Critical couplings of the well e^(−r) + 30e^(−2r), from Birman–Schwinger traces

In the continuum in three dimensions, H = −∇² − g v(r) (ħ = 1, mass ½), with v(r) = e^(−r) + 30e^(−2r). Bound states with ℓ = 0 appear at couplings g₁ < g₂ < …. Bound the first two from the sums Tₙ = Σⱼ gⱼ⁻ⁿ, then repeat for v multiplied by e^(−r) and for v multiplied by r.

Bounds are rounded outwards (lower ones down, upper ones up). Percentages come from the printed numbers.

At zero energy the reduced radial function obeys f″ = −g v f. Starting from f(∞) = 1, it is regular when the Jost function D(g) = f(0) vanishes. In f = Σ(−g)ⁿfₙ, with f₀ = 1, each fₙ₊₁ is v fₙ integrated twice from infinity. With D = Σ(−g)ⁿdₙ:

v f₀ = e^(−r) + 30e^(−2r)
f₁ = e^(−r) + 15e^(−2r)/2
d₁ = 1 + 15/2 = 17/2 = 8.5
v f₁ = e^(−2r) + 75e^(−3r)/2 + 225e^(−4r)
f₂ = e^(−2r)/4 + 25e^(−3r)/6 + 225e^(−4r)/16
d₂ = 1/4 + 25/6 + 225/16 = 887/48 ≈ 18.47917
v f₂ = e^(−3r)/4 + 35e^(−4r)/3 + 2225e^(−5r)/16 + 3375e^(−6r)/8
f₃ = e^(−3r)/36 + 35e^(−4r)/48 + 89e^(−5r)/16 + 375e^(−6r)/32
d₃ = 1/36 + 35/48 + 89/16 + 375/32 = 5195/288 ≈ 18.03819
v f₃ = e^(−4r)/36 + 25e^(−5r)/16 + 439e^(−6r)/16 + 5715e^(−7r)/32 + 5625e^(−8r)/16
f₄ = e^(−4r)/576 + e^(−5r)/16 + 439e^(−6r)/576 + 5715e^(−7r)/1568 + 5625e^(−8r)/1024
d₄ = 1/576 + 1/16 + 439/576 + 5715/1568 + 5625/1024 = 4499729/451584 ≈ 9.964323
d₅ ≈ 3.536961, d₆ ≈ 0.8743750

Decimals are shown rounded, and later steps use unrounded values. D is the determinant Π(1 − g/gⱼ) of a positive kernel, so T₁ = d₁, T₂ = d₁T₁ − 2d₂, and so on by Newton's identities:

T₂ = 289/4 − 887/24 = 847/24 ≈ 35.29167
T₃ = 14399/48 − 15079/96 + 5195/96 = 9457/48 ≈ 197.0208
T₄ = 160769/96 − 751289/1152 + 88315/576 − 4499729/112896 = 128248033/112896 ≈ 1135.984
T₅ ≈ 6584.668, T₆ ≈ 38204.70

Positivity means Tₙ^(−1/n) < g₁ < Tₙ₋₁/Tₙ. By Bonferroni's inequalities, the first zero of D cut off at order n is a lower bound for odd n and an upper one for even n. A validated node count gives 0.172312912 < g₁ < 0.172312913, and brackets give each printed bound's relative error, from the middle of that interval.

n | Tₙ^(−1/n) | Tₙ₋₁/Tₙ | zero at order n
1 | 0.117 (32%) | none | 0.117 (32%)
2 | 0.1683 (2.3%) | 0.241 (40%) | none
3 | 0.17185 (0.27%) | 0.1792 (4.0%) | 0.1701 (1.3%)
4 | 0.172249 (0.037%) | 0.1735 (0.69%) | 0.17246 (0.085%)
5 | 0.1723031 (0.0057%) | 0.17252 (0.12%) | 0.1723066 (0.0037%)
6 | 0.1723113 (0.00094%) | 0.172353 (0.023%) | 0.17231312 (0.00012%)

Four traces also define a 2×2 Ritz problem, (T₁ − gT₂)(T₃ − gT₄) = (T₂ − gT₃)², or g² − 2.122146g + 0.3369901 = 0. Its roots G₁ ≈ 0.1728806 and G₂ ≈ 1.9493 give g₁ ≤ 0.17289, 2.1 times closer than T₃/T₄, and g₂ ≤ 1.95. Taking G₂⁻⁴ ≈ 0.0693 out of T₄ raises that trace's bound from 0.1722490 to g₁ ≥ 0.1722517, which removes 4.2% of its error. Taking G₁⁻² ≈ 33.459 out of T₂ gives g₂ ≥ 0.738, which is 17% below the node count's g₂ ≈ 0.88504.

For v multiplied by e^(−r):
v f₀ = e^(−2r) + 30e^(−3r)
f₁ = e^(−2r)/4 + 10e^(−3r)/3
d₁ = 1/4 + 10/3 = 43/12 ≈ 3.583333
v f₁ = e^(−4r)/4 + 65e^(−5r)/6 + 100e^(−6r)
f₂ = e^(−4r)/64 + 13e^(−5r)/30 + 25e^(−6r)/9
d₂ = 1/64 + 13/30 + 25/9 = 9293/2880 ≈ 3.226736
v f₂ = e^(−6r)/64 + 433e^(−7r)/480 + 142e^(−8r)/9 + 250e^(−9r)/3
f₃ = e^(−6r)/2304 + 433e^(−7r)/23520 + 71e^(−8r)/288 + 250e^(−9r)/243
d₃ = 1/2304 + 433/23520 + 71/288 + 250/243 = 19724519/15240960 ≈ 1.294178
v f₃ = e^(−8r)/2304 + 2957e^(−9r)/94080 + 11273e^(−10r)/14112 + 32755e^(−11r)/3888 + 2500e^(−12r)/81
f₄ = e^(−8r)/147456 + 2957e^(−9r)/7620480 + 11273e^(−10r)/1411200 + 32755e^(−11r)/470448 + 625e^(−12r)/2916
d₄ = 1/147456 + 2957/7620480 + 11273/1411200 + 32755/470448 + 625/2916 ≈ 0.2923429
T₂ = 1849/144 − 9293/1440 = 9197/1440 ≈ 6.386806
T₃ = 395471/17280 − 399599/34560 + 19724519/5080320 = 3862597/254016 ≈ 15.20612
T₄ ≈ 54.48859 − 20.60854 + 4.637472 − 1.169372 ≈ 37.34815
Then g² − 5.022636g + 1.873935 = 0, so 0.40451 ≤ g₁ ≤ 0.4060 and, from T₂, 1.77 ≤ g₂ ≤ 4.62.

For v multiplied by r:
v f₀ = r e^(−r) + 30r e^(−2r)
f₁ = (2 + r)e^(−r) + (15/2 + 15r/2)e^(−2r)
d₁ = 2 + 15/2 = 19/2 = 9.5
v f₁ = (2r + r²)e^(−2r) + (135r/2 + 75r²/2)e^(−3r) + (225r + 225r²)e^(−4r)
f₂ = (7/8 + r + r²/4)e^(−2r) + (70/9 + 235r/18 + 25r²/6)e^(−3r) + (1575/128 + 225r/8 + 225r²/16)e^(−4r)
d₂ = 7/8 + 70/9 + 1575/128 = 24143/1152 ≈ 20.95747
v f₂ = (7r/8 + r² + r³/4)e^(−3r) + (1225r/36 + 775r²/18 + 35r³/3)e^(−4r) + (94325r/384 + 10075r²/24 + 2225r³/16)e^(−5r) + (23625r/64 + 3375r²/4 + 3375r³/8)e^(−6r)
f₃ = (53/324 + 65r/216 + r²/6 + r³/36)e^(−3r) + (5405/2304 + 2165r/384 + 545r²/144 + 35r³/48)e^(−4r) + (216677/24000 + 261733r/9600 + 352r²/15 + 89r³/16)e^(−5r) + (6625/768 + 8125r/256 + 1125r²/32 + 375r³/32)e^(−6r)
d₃ = 53/324 + 5405/2304 + 216677/24000 + 6625/768 = 13066279/648000 ≈ 20.16401
d₄ ≈ 10.82069
T₂ = 361/4 − 24143/576 = 27841/576 ≈ 48.33507
T₃ = 528979/1152 − 458717/2304 + 13066279/216000 = 276980491/864000 ≈ 320.5793
T₄ ≈ 3045.5031 − 1012.9805 + 191.5581 − 43.2828 ≈ 2180.798
Then g² − 1.979705g + 0.2688545 = 0, so 0.146335 ≤ g₁ ≤ 0.14668 and, from T₂, 0.735 ≤ g₂ ≤ 1.834.

In these two cases node counts give g₁ ≈ 0.40465 and 0.146365, and g₂ ≈ 2.1188 and 0.86710, so g₂/g₁ goes from 5.14 to 5.24 and 5.92. Bargmann's 1/T₁ now falls short of g₁ by 31% and 28%, and T₂^(−1/2) by 2.2% and 1.7%.